Bose–Hubbard model on the four-dimensional hypercubic lattice at filling 1

Each site of the infinite four-dimensional hypercubic lattice holds any number of bosons, n = b†b. A site has 8 neighbours.
H = −Σ_⟨ij⟩ K_ij + Σ u_i, with K_ij = b_i†b_j + h.c. and u = 8n(n − 1).
Bound e, the lowest energy per site at mean density ⟨n⟩ = 1.

Bounds and percentage ranges are rounded outwards (lower ends down, upper ends up). Gaps and other percentages come from the printed numbers.

Anderson's bound writes H as a sum of overlapping cluster Hamiltonians h, each at least its lowest level. Single bonds need no chemical potential here. Each h conserves N = Σ n, so small N can be diagonalized (levels at or near the minimum are rounded down, to certified floors). For the tail of large N, h is bounded by a sum of one-site floors, since ±K_ij ≤ n_i + n_j.
A bond has h = −K₁₂ + (1/8)(u₁ + u₂). On |1, 1⟩, |2, 0⟩ (symmetrized) it is [0, −2; −2, 2]. For N = 0…2 the lowest levels are 0, −1, −1.2361. For whole n the floor is n² − 2n ≥ n − 2 on each end, so h ≥ N − 4, which is at least −1 from N = 3 on. So e ≥ 4 × (−1.2361) ≥ −4.945.

For the star of bonds around a site, let h be 0.55u − 1.87n at the centre, plus the mean of 0.45u − 0.61n − 4K over its 8 neighbours. For N = 0…11 the lowest levels are 0, −2.648, −3.555, −4.248, −4.796, −5.226, −5.548, −5.766, −5.8774, −5.876, −5.755, −5.513, and none is below −5.153 from there to N = 18. For whole n the floor is 4.4n² − 10.27n ≥ 1.2n − 7.07 on the centre and 0.45n² − 1.02625n ≥ 1.2n − 2.6525 on each of 8 tips, so h ≥ 1.2N − 28.29, which is at least −5.49 from N = 19 on. The stars add up to H with u replaced by u − 2.48n, so e ≥ 2.48 − 5.8774 ≥ −3.398.

Trial states bound e from above. The best Gutzwiller product of one-site states that was found has probabilities P(0), P(1), … ≈ 0.197, 0.618, 0.174, 0.011, <0.001, … with |⟨b⟩| = 0.89. From its unrounded amplitudes, on-site energy 3.346 and hopping −6.369 give e ≤ −3.023. Products of clusters of 2 sites, holding 1/8 of the bonds, give −3.034. Those of 4 sites, holding 1/4 of the bonds, give −3.045.

In the table, a cluster's bonds first have equal weights within a class, each with its share of its ends. Then each u, n and bond gets its own weight. The chemical potential is optimized for every entry. Sectors up to the listed N are certified one by one, on symmetric states, which hold the lowest level by Perron–Frobenius. Gaps from the reweighted bounds to −3.045 are relative to T = 6.37, the size of the hopping energy in the cluster product.
clusters | sites | N ≤ | states in the largest sector | e ≥ (equal) | e ≥ (reweighted) | gap | seconds
bonds | 2 | 24 | 13 | −4.945 | −4.945 | 30% | 0.05
4-rings | 4 | 8 | 29 | −3.977 | −3.977 | 15% | 0.03
stars | 9 | 19 | 1665 | −3.405 | −3.396 | 5.5% | 0.9

Once averaged over the lattice's symmetries, a state has the same ⟨n⟩, ⟨u⟩ and ⟨K⟩ throughout each class, and reweighting exploits that. The optimum of the equally weighted stars has these uncertified averages:
part | averages | its best share of the class's u or K
α: 1 site of degree 8 | ⟨n⟩ = 1.00, ⟨u⟩ = 3.27 | 0.55
β: 8 sites of degree 1 | ⟨n⟩ = 1.00, ⟨u⟩ = 2.94 | 0.45
8 bonds α–β | ⟨K⟩ = 1.63 | 1.00
After reweighting, ⟨u⟩ = 3.12 on sites and ⟨K⟩ = 1.63 on bonds. Leaving the weights of n or of u unoptimized gives −3.398 or −3.405. With all weights free, also making equivalent sites agree on every P(n) up to n = 4 adds nothing visible. At the reweighted optimum (−3.396) the 9-site cluster has N = 9, and P(n) ≈ 0.186, 0.637, 0.168, 0.009, <0.001, … on a site of degree 8, against 0.196, 0.619, 0.174, 0.011, <0.001, … in the cluster product. Thus −3.396 ≤ e ≤ −3.045, and the Gutzwiller bound is too high by 0.34% to 5.9% of T.

With the hopping scaled by s, using reweighted stars:
s | e ≥ | Gutzwiller e ≤ | its largest |⟨b⟩|
1/4 | −0.094 | 0.000 | 0
1/2 | −0.639 | −0.331 | 0.67
3/4 | −1.855 | −1.519 | 0.83
5/4 | −5.081 | −4.674 | 0.92
3/2 | −6.846 | −6.410 | 0.94
2 | −10.514 | −10.029 | 0.96
As e is concave in s, the true hopping energy at s = 1 is at least (−10.514 + 3.045)/1 = −7.469 and at most (−3.045 + 0.639)/0.5 = −4.812.